The 3dδ level of LiH³⁺ at R = 1.5 bohr

An electron in ℝ³ has H = −½Δ − 3/r_A − 1/r_B in atomic units, with A and B fixed 1.5 apart. In ξ = (r_A+r_B)/1.5 and η = (r_B−r_A)/1.5, 3dδ has axial angular momentum m = 2, no node in ξ and no node in η. We enclose the 3dδ eigenvalue E.

Bounds are rounded outwards (lower ones down, upper ones up). Gaps and percentages come from the printed numbers, unless stated otherwise.

At R = 0 the level is the 3d state of charge 4, at −8/9. At large R, 3dδ becomes A's n = 3 parabolic state with n₁ = 0, n₂ = 0, at −1/2. The united-atom series −8/9 + (32/945)R² estimates −0.813, without proof.

With E = −(8/9)p², 2r_Ar_B(H−E) splits into
X = −∂(ξ²−1)∂ + 4/(ξ²−1) + p²(ξ²−1) − 6ξ on ξ > 1 and Y = −∂(1−η²)∂ + 4/(1−η²) + p²(1−η²) − 3η on |η| < 1.
Let α be X's lowest eigenvalue, and β Y's lowest. Both grow with p, and they cancel at the p of 3dδ. So any p and λ with α ≥ λ ≥ −β prove E ≥ −(8/9)p², and the reverse inequalities prove the reverse.

For a lower bound take p = 0.97 and λ = −6.57, and put ν = 6/2p = 300/97 and x = 1.94(ξ−1). Expand in Laguerre functions, f = x e^(−x/2) Σ cₖLₖ⁽²⁾(x), whose squared norms go as the binomials C(k+2,2). X is the diagonal 3.88(k+3/2) − ν(ν−1) − 6, plus D†D with D = x d/dx + x/2 − 203/97, minus 3.88/(x+3.88). D†D is a sum of squares that link neighbouring k. The last term is −1 plus more squares, since f²x/(x+3.88) is the minimum of (f−d)² + xd²/3.88 over a second series d with coefficients dₖ. Dropping the squares that reach k ≥ 2 can only lower X + 6.57. It leaves a diagonal tail ≥ 6.67 and this form, exact in the proof and rounded here:
−1.083c₀² + 8.392c₁² + (1.093c₀ + 3c₁)² + (c₀ − d₀)² + 3(c₁ − d₁)² + 0.7732(d₀ − d₁)².
Gaussian elimination, here and below on the exact form, gives the pivots 1.77 (d₀), 0.548 (c₀), 3.09 (d₁), 0.720 (c₁). Each negative one counts an eigenvalue under λ, and with no negative pivot, α ≥ −6.57.

On series Σ (2l+1)uₗPₗ⁽²⁾(η) of associated Legendre functions, Y − 6.57 has the form Σ C(l+2,4)[(2l+1)(l²+l−9.57)uₗ² + 3(l+3)(uₗ−uₗ₊₁)² + 0.9409(l+3)(l+4)(uₗ−uₗ₊₂)²/(2l+3)]. Dropping the squares that reach l ≥ 6 leaves a tail ≥ 32.43 and this symmetric 4×4 band matrix:
l | diagonal | to l+1 | to l+2 | pivot
2 | 1.182 | −15 | −4.032 | 1.18
3 | 212.0 | −90 | −21.95 | 21.7
4 | 1817 | −315 | – | 886
5 | 8203 | – | – | 7944
With no negative pivot, β ≥ 6.57 and E ≥ −(8/9)(0.97)² ≥ −0.8364.

For an upper bound keep every square, but set the coefficients with k ≥ 2 or l ≥ 6 to zero, which can only raise α and β. At p = 0.965, λ = −6.6 and ν = 600/193, X + 6.6 gives
−1.166c₀² + 8.082c₁² + (1.109c₀ + 3c₁)² + 3(0.1088c₁)² + (c₀ − d₀)² + 3(c₁ − d₁)² + 0.7772(d₀ − d₁)² + 3.109d₁²,
which is about −0.56 at (d₀, c₀, d₁, c₁) = (3, 5, 0, −1), so α < −6.6. Y − 6.6 gives Σ C(l+2,4)[(2l+1)(l²+l−9.6)uₗ² + 3(l+3)(uₗ−uₗ₊₁)² + 0.931225(l+3)(l+4)(uₗ−uₗ₊₂)²/(2l+3)], which is about −6.6 at (u₂, u₃, u₄, u₅) = (12, 1, 0, 0). So β < 6.6 and E < −0.8277.

Keeping N Laguerre and L Legendre terms, and tuning p, gives these bounds on E. The spreads are the distances between the two bounds on α, and on β, at the true p.
N | L | α spread | β spread | lower | upper | gap/(−E) | time
0 | 0 | – | – | −1.37 | none | – | 6 ms
2 | 2 | 0.001 | 0.9 | −0.925 | −0.832 | 11% | 6 ms
2 | 4 | 0.001 | 0.0005 | −0.83388 | −0.83374 | 0.017% | 6 ms
3 | 6 | 3×10⁻⁵ | 4×10⁻⁸ | −0.8337736 | −0.8337712 | 0.00029% | 9 ms
4 | 6 | 2×10⁻⁶ | 4×10⁻⁸ | −0.83377214 | −0.83377196 | 2.2×10⁻⁵% | 10 ms
5 | 6 | 2×10⁻⁷ | 4×10⁻⁸ | −0.833772041 | −0.833772018 | 2.8×10⁻⁶% | 10 ms
The first row, with no squares, solves 6p + 3/p − 9/p² = 4. With long cuts but one whole group of squares omitted, the bound is −1.12 without 3(1−η) (34% too low), −0.911 without p²(1−η²) (9.3% too low), −0.887 without D†D (6.4% too low) and −0.875 without the differences of the dₖ (4.9% too low). The estimate −0.813 was 2.5% too high.

Uncertified, the eigenfunctions of X and Y for 3dδ have ⟨ξ⟩ = 3.097, ⟨ξ²⟩ = 10.84, ⟨η⟩ = 0.146 and ⟨η²⟩ = 0.160. So ⟨1/r_A⟩ = (4/3)(3.097 + 0.146)/(10.84 − 0.160) = 0.405, ⟨1/r_B⟩ = (4/3)(3.097 − 0.146)/(10.84 − 0.160) = 0.368. Their unrounded values give ⟨−½Δ⟩ = 0.750 and, by the virial theorem, dE/dR = 0.056.

Changing the number of ξ nodes from 0, cuts that reach a gap of 0.01% before rounding give:
level | ξ, η nodes | p | N | L | E
3dδ | 0, 0 | 0.97 | 3 | 4 | [−0.83382, −0.83377]
4dδ | 1, 0 | 0.73 | 4 | 4 | [−0.47697, −0.47695]
5dδ | 2, 0 | 0.59 | 8 | 4 | [−0.30825, −0.30823]
6dδ | 3, 0 | 0.49 | 15 | 4 | [−0.21543, −0.21542]
7dδ | 4, 0 | 0.42 | 25 | 4 | [−0.15899, −0.15898]
Written as −16/(2(n−δ)²), their midpoints have the quantum defects δ ≈ −0.098, −0.095, −0.094, −0.094 and −0.094.